The best shape of cluster for the attractive Hubbard model on the rectangular lattice at n = 1

Spin-½ electrons move on an infinite two-dimensional lattice. The bond vectors, in the lattice basis, are of two types:
  α (chains): (1,0), with t = 1
  β (between chains): (0,1), with t = 0.8
Each site has four bonds.

  H = −Σ_bonds t T_ij + Σ_sites (U/2) q_i²,

with T_ij = Σ_σ (c†_iσ c_jσ + h.c.) and q_i = n_i − 1. Here U = −4. There is n = 1 electron per site, and e is the ground-state energy per site.

Which of these clusters of seven sites gives the highest lower bound on e? Sites are named by position, so 10 is the site at (1,0).
  (a) 00 01 02 03 04 05 10
  (b) 02 03 10 11 12 22 23
  (c) 00 01 03 11 12 13 23
  (d) 01 11 20 21 22 31 41
  (e) 00 01 02 10 11 21 31
  (f) 01 10 11 20 21 31 41
  (g) 00 01 02 10 11 12 21
  (h) 01 02 10 11 12 21 22
  (i) 00 01 10 11 20 21 30

Bounds are rounded outwards (lower ones down, upper ones up). Gaps come from the printed numbers.

Averaging a ground state over the lattice's symmetries keeps its energy and gives equivalent terms equal means. So if a cluster operator h has the same total coefficient, for each type of term, as one cell of H, then e = ⟨h⟩, which is at least the lowest level λ of h over all sectors of particle number and Sᶻ. Particle–hole symmetry makes a chemical potential unnecessary. A cluster's means refer to the lowest state of h, or to a mixture if there are several. A cell has one α bond and one β bond, so with the sites numbered as listed, equal weights are:
cluster | bonds | shape | weight of a bond (α, β) | of a site
(a) | α 17, β 12 23 34 45 56 | path | 1, 1/5 | 1/7
(b) | α 15 56, β 12 34 45 67 | tree | 1/2, 1/4 | 1/7
(c) | α 24 36 67, β 12 45 56 | tree | 1/3, 1/3 | 1/7
(d) | α 12 24 46 67, β 34 45 | tree | 1/4, 1/2 | 1/7
(e) | α 14 25 56 67, β 12 23 45 | 4-ring, three dangling sites | 1/4, 1/3 | 1/7
(f) | α 13 24 35 56 67, β 23 45 | 4-ring, three dangling sites | 1/5, 1/2 | 1/7
(g) | α 14 25 36 57, β 12 23 45 56 | two 4-rings, one dangling site | 1/4, 1/4 | 1/7
(h) | α 14 25 46 57, β 12 34 45 67 | two 4-rings, one dangling site | 1/4, 1/4 | 1/7
(i) | α 13 24 35 46 57, β 12 34 56 | two 4-rings, one dangling site | 1/5, 1/3 | 1/7

Upper bounds come from trial states. Uncorrelated sites, filled at random so as to minimize just the on-site terms, have energy −2. A BCS state (on-site pair amplitudes up to 0.36) gives e ≤ −2.6782. Separate strips holding 7/8 of the bonds, in matrix-product states of bond dimension 120, give e ≤ −2.6692. A gap is the distance from a lower bound to −2.6782, relative to the energy −2 + 2.6782 = 0.6782 gained over the uncorrelated sites.

N lists the particle numbers in one optimal mixture, with uncertified probabilities.
cluster | equal weights | optimized weights | gap | N | seconds
(a) | −4.1717 | −3.7355 | 156% | 6 (0.36), 7 (0.15), 8 (0.49) | 6
(b) | −3.5907 | −3.3043 | 92% | 6 (0.50), 8 (0.50) | 1
(c) | −3.5426 | −3.3136 | 94% | 5 (0.078), 6 (0.611), 8 (0.233), 9 (0.077), others (0.001) | 2
(d) | −3.5374 | −3.0662 | 57% | 4 (0.06), 6 (0.03), 8 (0.85), 10 (0.06) | 1
(e) | −3.3460 | −3.1146 | 64% | 6 (0.354), 7 (0.293), 8 (0.353) | 1
(f) | −3.4635 | −3.1118 | 64% | 6 (0.446), 7 (0.276), 8 (0.278) | 2
(g) | −3.2142 | −3.0459 | 54% | 6 (0.50), 8 (0.50) | 1
(h) | −3.1998 | −3.0371 | 53% | 6 (0.465), 7 (0.070), 8 (0.465) | 1
(i) | −3.1721 | −3.0568 | 56% | 6 (0.43), 7 (0.14), 8 (0.43) | 2

Cluster (h) is best after optimization, while with equal weights (i) is best. Reweighting helps (d) most, by 0.4712.

The weights of (a) round to
  h = −T_17 − 0.75 T_12 − 0.04 T_23 − 0.01 T_34 − 1.59 q_1² − 0.05 q_2² − 0.01 q_3² − 0.35 q_7².
With 0, 1, 2, … electrons the lowest levels are about −2.00, −2.53, −3.696, −3.708, −3.737, −3.737, −3.737, −3.737, −3.737, −3.737, −3.737, −3.708, −3.696, −2.53, −2.00. The proved minimum gives e ≥ −3.7370. A separate certificate, not shown, has less rounded coefficients, and its own minimum over all particle numbers gives −3.7355.

The weights of (g) round to
  h = −0.13(T_14 + T_36)/2 − 0.51 T_25 − 0.36 T_57 − 0.17(T_12 + T_23)/2 − 0.63(T_45 + T_56)/2 − 0.13(q_1² + q_3²)/2 − 0.28 q_2² − 0.13(q_4² + q_6²)/2 − 1.36 q_5² − 0.1 q_7².
The levels are about −2.00, −2.26, −2.91, −2.91, −2.98, −2.98, −3.046, −3.009, −3.046, −2.98, −2.98, −2.91, −2.91, −2.26, −2.00. The proved minimum gives e ≥ −3.0460. A separate certificate with less rounded coefficients gives −3.0459.

For (h), h is the sum over rows of the coefficient times the average of the operators.
operators | equal share | mean at equal shares (uncertified) | optimized coefficient, rounded
T_ij on α bonds, total −1:
  T_14, T_46 | 1/2 | 1.10 | −0.75
  T_25, T_57 | 1/2 | 1.23 | −0.25
T_ij on β bonds, total −0.8:
  T_12, T_67 | 1/2 | 0.96 | −0.18
  T_34 | 1/4 | 0.91 | −0.21
  T_45 | 1/4 | 0.17 | −0.41
q_i², total −2:
  q_1², q_6² | 2/7 | 0.71 | −0.35
  q_2², q_7² | 2/7 | 0.70 | −0.17
  q_3² | 1/7 | 0.86 | 0.01
  q_4² | 1/7 | 0.65 | −1.17
  q_5² | 1/7 | 0.68 | −0.32
The levels are about −2.00, −2.24, −2.84, −2.86, −2.95, −2.96, −3.037, −3.034, −3.037, −2.96, −2.95, −2.86, −2.84, −2.24, −2.00. The proved minimum gives e ≥ −3.0373. A separate certificate with less rounded coefficients gives −3.0371. Equal weights let ⟨T_12⟩ exceed ⟨T_45⟩ by 0.79, and the optimum brings both to about 0.75.

The gap 0.3589 of (h) splits among the terms of H by the difference of their uncertified means:
term | coefficient per site | mean in the bound | in the best trial state | part of the gap
T_ij on α bonds | −1 | 1.01231 | 0.73286 | 0.2795
T_ij on β bonds | −0.8 | 0.75313 | 0.52691 | 0.1810
q_i² | −2 | 0.71110 | 0.76191 | −0.1016

Two shapes can share H, each adding its own λ. Pairing (h) with (a), (b), (c), (d), (e), (f), (g) or (i) gains nothing at this precision.

Result: −3.0371 ≤ e ≤ −2.6782, a gap of 53%. The lower bound comes from the separate certificate for cluster (h).

With U set to zero, the optimized bounds become (a) −2.5612, (b) −2.1202, (c) −2.1146, (d) −1.8111, (e) −1.8344, (f) −1.8344, (g) −1.8111, (h) −1.8111 and (i) −1.8111, so now (d), (g), (h) and (i) tie for best.